Three different atoms in a one-dimensional trap

Atoms A, B and C of masses 6, 1 and 4 move on a continuous line, each in a harmonic trap with ħ = ω = 1. Pairs repel by gδ(x − x′), with g(AB) = 0.5, g(AC) = 5 and g(BC) = 2. E is the lowest level of even parity of the internal motion, without the centre of mass's ½.

Bounds are rounded outwards (lower ones down, upper ones up). Gaps come from the printed numbers.

In mass-scaled coordinates this is a plane oscillator, where a pair of reduced mass μ makes a δ line of strength γ = g√μ: 0.5√(6/7) = 0.46291 for AB, 5√(12/5) = 7.7460 for AC and 2√(4/5) = 1.7889 for BC. Each ordering fills a wedge of angle φ, with cos²φ = (6/7) × (12/5)/6² = 2/35 (76.17°) for BAC, cos²φ = (6/7) × (4/5)/1² = 24/35 (34.10°) for ABC and cos²φ = (12/5) × (4/5)/4² = 3/25 (69.73°) for ACB. Free levels are 1, 3, 3, 3, 5, 5, 5, 5, …, and hard cores on all three pairs give 1 + 180°/76.17° in BAC, so 1 ≤ E ≤ 3.364.

In the free state with (0, 0) quanta along and across AB, √π V = 0.46291 + 7.7460 + 1.7889 ≈ 9.998, so first order estimates 1 + 9.998/√π = 6.641, beyond even the hard-core value.

Weinstein weakens each line by letting it act on only n Hermite modes. With G their free resolvent, each negative eigenvalue of 1/γ + G(ε) is a level lifted above ε. Take ε = 2.23 and the mode exp(−x²/2), which leaves 1.73 for the motion across. On one line G = Γ(−0.615)/2Γ(−0.115) = 0.19952. Between lines √π G = Σⱼ C(2j, j) 4⁻ʲ cos²ʲφ/(2j + 1 − ε):
AB and AC: −1/1.23 + (1/35)/0.77 + (3/2450)/2.77 + (1/17150)/4.77 + 2.92×10⁻⁶/6.77 + …, so the whole series gives G = −0.43750
AB and BC: −1/1.23 + (12/35)/0.77 + (216/1225)/2.77 + (864/8575)/4.77 + 0.0605/6.77 + …, so G = −0.14944
AC and BC: −1/1.23 + (3/50)/0.77 + (27/5000)/2.77 + 0.000540/4.77 + 5.67×10⁻⁵/6.77 + …, so G = −0.41356.
On AB, AC and BC, 1/γ + G = [[2.16025 + 0.19952, −0.43750, −0.14944], [−0.43750, 0.12910 + 0.19952, −0.41356], [−0.14944, −0.41356, 0.55902 + 0.19952]], with eigenvalues −0.0089, 1.00 and 2.45. Of one free level under 2.23, none can stay, so E ≥ 2.23. At 2.28, [[2.405, −0.418, −0.113], [−0.418, 0.374, −0.393], [−0.113, −0.393, 0.804]] lifts zero of one, too few.

Rayleigh–Ritz with polynomials in each wedge's polar coordinates gives upper bounds. Gaps are relative to the shift from 1, about 1.53.
n | trial functions | lower | upper | gap | time
1 | 7 | 2.23 | 2.61 | 25% | 80 ms
2 | 19 | 2.500 | 2.531 | 2.0% | 0.097 s
4 | 61 | 2.5240 | 2.5292 | 0.34% | 0.11 s
8 | 127 | 2.5278 | 2.5292 | 0.092% | 0.17 s
16 | 271 | 2.52878 | 2.52916 | 0.025% | 0.35 s
32 | 433 | 2.52903 | 2.52916 | 0.0085% | 0.99 s
So 2.52903 ≤ E ≤ 2.52916. Eight modes give 2.311 without AB (whose trial ⟨V⟩ is 0.175), 1.689 without AC (whose trial ⟨V⟩ is 0.114) and 2.067 without BC (whose trial ⟨V⟩ is 0.183).

The same methods enclose the other low levels of this symmetry.
level | free | bounds (lower at n = 8) | all cores hard
second | 3 | [3.241919, 3.241989] | 1 + 180°/69.73° ≈ 3.581 in ACB
third | 3 | [4.13357, 4.13372] | 3 + 180°/76.17° ≈ 5.363 in BAC
fourth | 3 | [4.4377, 4.4415] | 3 + 180°/69.73° ≈ 5.581 in ACB
fifth | 5 | [5.20707, 5.20724] | 1 + 360°/76.17° ≈ 5.726 in BAC
sixth | 5 | [5.454829, 5.454854] | 1 + 360°/69.73° ≈ 6.163 in ACB

Scaling all couplings:
g(AB), g(AC), g(BC) | lower at n = 16 | upper
0.05, 0.5, 0.2 | 1.444368 | 1.444392
0.25, 2.5, 1 | 2.18326 | 2.18356
1, 10, 4 | 2.82346 | 2.82377
5, 50, 20 | 3.217248 | 3.217337